Local energies for hard-core bosons on a graph of seven sites and nine bonds

The bonds ⟨ij⟩ are 1–2, 1–3, 2–4, 2–5, 3–4, 3–6, 3–7, 5–6, 5–7. N bosons, at most one to a site, have H = Σ [V nᵢnⱼ − t(bᵢ†bⱼ + bⱼ†bᵢ)]. Enclose the lowest eigenvalue E₀ for
  (a) N = 5; t = 3; V = −2
  (b) N = 5; t = 2 on 2–5, 1 on 1–2, 2–4, 5–6, 5–7 and 3 elsewhere; V = 2 on 1–2, 2–4, 5–6, 5–7 and 3 elsewhere
  (c) N = 5; t = 2; V = 3

Bounds are rounded outwards (lower ones down, upper ones up). Percentages come from the rounded numbers as printed.

(a) No off-diagonal element is positive, so by Perron–Frobenius some ground state is nonnegative and has every symmetry. Up to the site permutations (1 6 4 7)(2 5) and (1 4), the amplitudes (with their weights) are ψ₁ on 1111100 (2), ψ₂ on 1111010 (4), ψ₃ on 1110110 (4), ψ₄ on 1110011 (4), ψ₅ on 1101110 (4), ψ₆ on 1101011 (2), ψ₇ on 1011011 (1). The weight w counts the configurations that share an amplitude. H is symmetric for the squared norm Σ wψ², and ⟨H⟩ = Σ wψ(Hψ)/Σ wψ². On the amplitudes, H acts as
  (Hψ)₁ = −10ψ₁ − 6ψ₂ − 6ψ₅
  (Hψ)₂ = −3ψ₁ − 10ψ₂ − 3ψ₄ − 3ψ₆
  (Hψ)₃ = −10ψ₃ − 6ψ₄ − 6ψ₅
  (Hψ)₄ = −3ψ₂ − 6ψ₃ − 8ψ₄ − 3ψ₆ − 3ψ₇
  (Hψ)₅ = −3ψ₁ − 6ψ₃ − 8ψ₅ − 3ψ₆
  (Hψ)₆ = −6ψ₂ − 6ψ₄ − 6ψ₅ − 7ψ₆
  (Hψ)₇ = −12ψ₄ − 8ψ₇
The row sums are −22, −19, −22, −23, −20, −25, −20, so E₀ ≥ −25 (Gershgorin).

For any positive ψ, the lowest level is a weighted average of the entry-by-entry ratios Hψ/ψ, as the overlap of ψ with that nonnegative ground state shows. So the least ratio is a lower bound (Barta), while ⟨H⟩ is an upper bound. ψ = (4, 4, 5, 5, 4, 5, 5) gives Hψ = (−88, −82, −104, −112, −89, −113, −100), with ratios −22, −20.5, −20.8, −22.4, −22.25, −22.6, −20. The least gives E₀ ≥ −113/5 = −22.6, and ⟨H⟩ = (−704 − 1312 − 2080 − 2240 − 1424 − 1130 − 500)/(32 + 64 + 100 + 100 + 64 + 50 + 25) = −626/29 ≤ −21.5862.

ψ = (14, 13, 16, 17, 14, 18, 15) gives Hψ = (−302, −277, −346, −370, −304, −390, −324), with ratios of about −21.57, −21.31, −21.625, −21.76, −21.71, −21.67, −21.6. The least gives E₀ ≥ −370/17 ≥ −21.7648, and ⟨H⟩ = (−8456 − 14404 − 22144 − 25160 − 17024 − 14040 − 4860)/(392 + 676 + 1024 + 1156 + 784 + 648 + 225) ≤ −21.6285.

ψ = (68, 62, 79, 84, 69, 88, 74) gives Hψ = (−1466, −1340, −1708, −1818, −1494, −1906, −1600), with ratios of about −21.56, −21.61, −21.62, −21.64, −21.65, −21.66, −21.62. The least gives E₀ ≥ −953/44 ≥ −21.6591, and ⟨H⟩ = (−199376 − 332320 − 539728 − 610848 − 412344 − 335456 − 118400)/(9248 + 15376 + 24964 + 28224 + 19044 + 15488 + 5476) ≤ −21.6302.

Hence −21.6591 ≤ E₀ ≤ −21.6302, a gap of 0.25% of the trial energy's depth below the best unsymmetrized configuration (at −10). Numerically (uncertified) E₀ ≈ −21.6303, so the lower bound has over 99% of the slack.

(b) Now
  (Hψ)₁ = 13ψ₁ − 2ψ₂ − 6ψ₅
  (Hψ)₂ = −ψ₁ + 13ψ₂ − 2ψ₄ − 3ψ₆
  (Hψ)₃ = 13ψ₃ − 2ψ₄ − 6ψ₅
  (Hψ)₄ = −2ψ₂ − 2ψ₃ + 11ψ₄ − 3ψ₆ − ψ₇
  (Hψ)₅ = −3ψ₁ − 6ψ₃ + 9ψ₅ − ψ₆
  (Hψ)₆ = −6ψ₂ − 6ψ₄ − 2ψ₅ + 2ψ₆
  (Hψ)₇ = −4ψ₄ + 12ψ₇
The row sums are 5, 7, 5, 3, −1, −12, 8, so E₀ ≥ −12.

ψ = (1, 1, 1, 1, 1, 3, 1) gives Hψ = (5, 1, 5, −3, −3, −8, 8), with ratios of about 5, 1, 5, −3, −3, −2.67, 8. The least gives E₀ ≥ −3, and ⟨H⟩ = (10 + 4 + 20 − 12 − 12 − 48 + 8)/(2 + 4 + 4 + 4 + 4 + 18 + 1) = −30/37 ≤ −0.8108.

ψ = (2, 4, 2, 5, 3, 15, 2) gives Hψ = (0, −5, −2, −4, −6, −30, 4), with ratios 0, −1.25, −1, −0.8, −2, −2, 2. The least gives E₀ ≥ −2, and ⟨H⟩ = (−80 − 16 − 80 − 72 − 900 + 8)/(8 + 64 + 16 + 100 + 36 + 450 + 4) = −190/113 ≤ −1.6814.

ψ = (10, 20, 10, 24, 16, 79, 7) gives Hψ = (−6, −35, −14, −40, −25, −138, −12), with ratios of about −0.6, −1.75, −1.4, −1.67, −1.56, −1.75, −1.71. The least gives E₀ ≥ −7/4 = −1.75, and ⟨H⟩ = (−120 − 2800 − 560 − 3840 − 1600 − 21804 − 84)/(200 + 1600 + 400 + 2304 + 1024 + 12482 + 49) ≤ −1.7059.

Hence −1.75 ≤ E₀ ≤ −1.7059, a gap of 0.77% of the trial energy's depth below the best unsymmetrized configuration (at 4). Numerically E₀ ≈ −1.7082, so the lower bound has 95% of the slack.

(c) Now
  (Hψ)₁ = 15ψ₁ − 4ψ₂ − 4ψ₅
  (Hψ)₂ = −2ψ₁ + 15ψ₂ − 2ψ₄ − 2ψ₆
  (Hψ)₃ = 15ψ₃ − 4ψ₄ − 4ψ₅
  (Hψ)₄ = −2ψ₂ − 4ψ₃ + 12ψ₄ − 2ψ₆ − 2ψ₇
  (Hψ)₅ = −2ψ₁ − 4ψ₃ + 12ψ₅ − 2ψ₆
  (Hψ)₆ = −4ψ₂ − 4ψ₄ − 4ψ₅ + 4ψ₆
  (Hψ)₇ = −8ψ₄ + 12ψ₇
The row sums are 7, 9, 7, 2, 4, −8, 4, so E₀ ≥ −8.

ψ = (2, 2, 2, 3, 2, 6, 2) gives Hψ = (14, 8, 10, 8, 0, −4, 0), with ratios of about 7, 4, 5, 2.67, 0, −0.67, 0. The least gives E₀ ≥ −2/3 ≥ −0.6667, and ⟨H⟩ = (56 + 64 + 80 + 96 − 48)/(8 + 16 + 16 + 36 + 16 + 72 + 4) = 31/21 ≤ 1.4762.

ψ = (2, 3, 3, 5, 4, 14, 4) gives Hψ = (2, 3, 9, 6, 4, 8, 8), with ratios of about 1, 1, 3, 1.2, 1, 0.57, 2. The least gives E₀ ≥ 4/7 ≥ 0.5714, and ⟨H⟩ = (8 + 36 + 108 + 120 + 64 + 224 + 32)/(8 + 36 + 36 + 100 + 64 + 392 + 16) = 148/163 ≤ 0.9080.

ψ = (10, 15, 12, 23, 19, 72, 17) gives Hψ = (14, 15, 12, 20, 16, 60, 20), with ratios of about 1.4, 1, 1, 0.87, 0.84, 0.83, 1.18. The least gives E₀ ≥ 5/6 ≥ 0.8333, and ⟨H⟩ = (280 + 900 + 576 + 1840 + 1216 + 8640 + 340)/(200 + 900 + 576 + 2116 + 1444 + 10368 + 289) ≤ 0.8679.

Hence 0.8333 ≤ E₀ ≤ 0.8679, a gap of 0.67% of the trial energy's depth below the best unsymmetrized configuration (at 6). Numerically E₀ ≈ 0.8671, so the lower bound has 98% of the slack.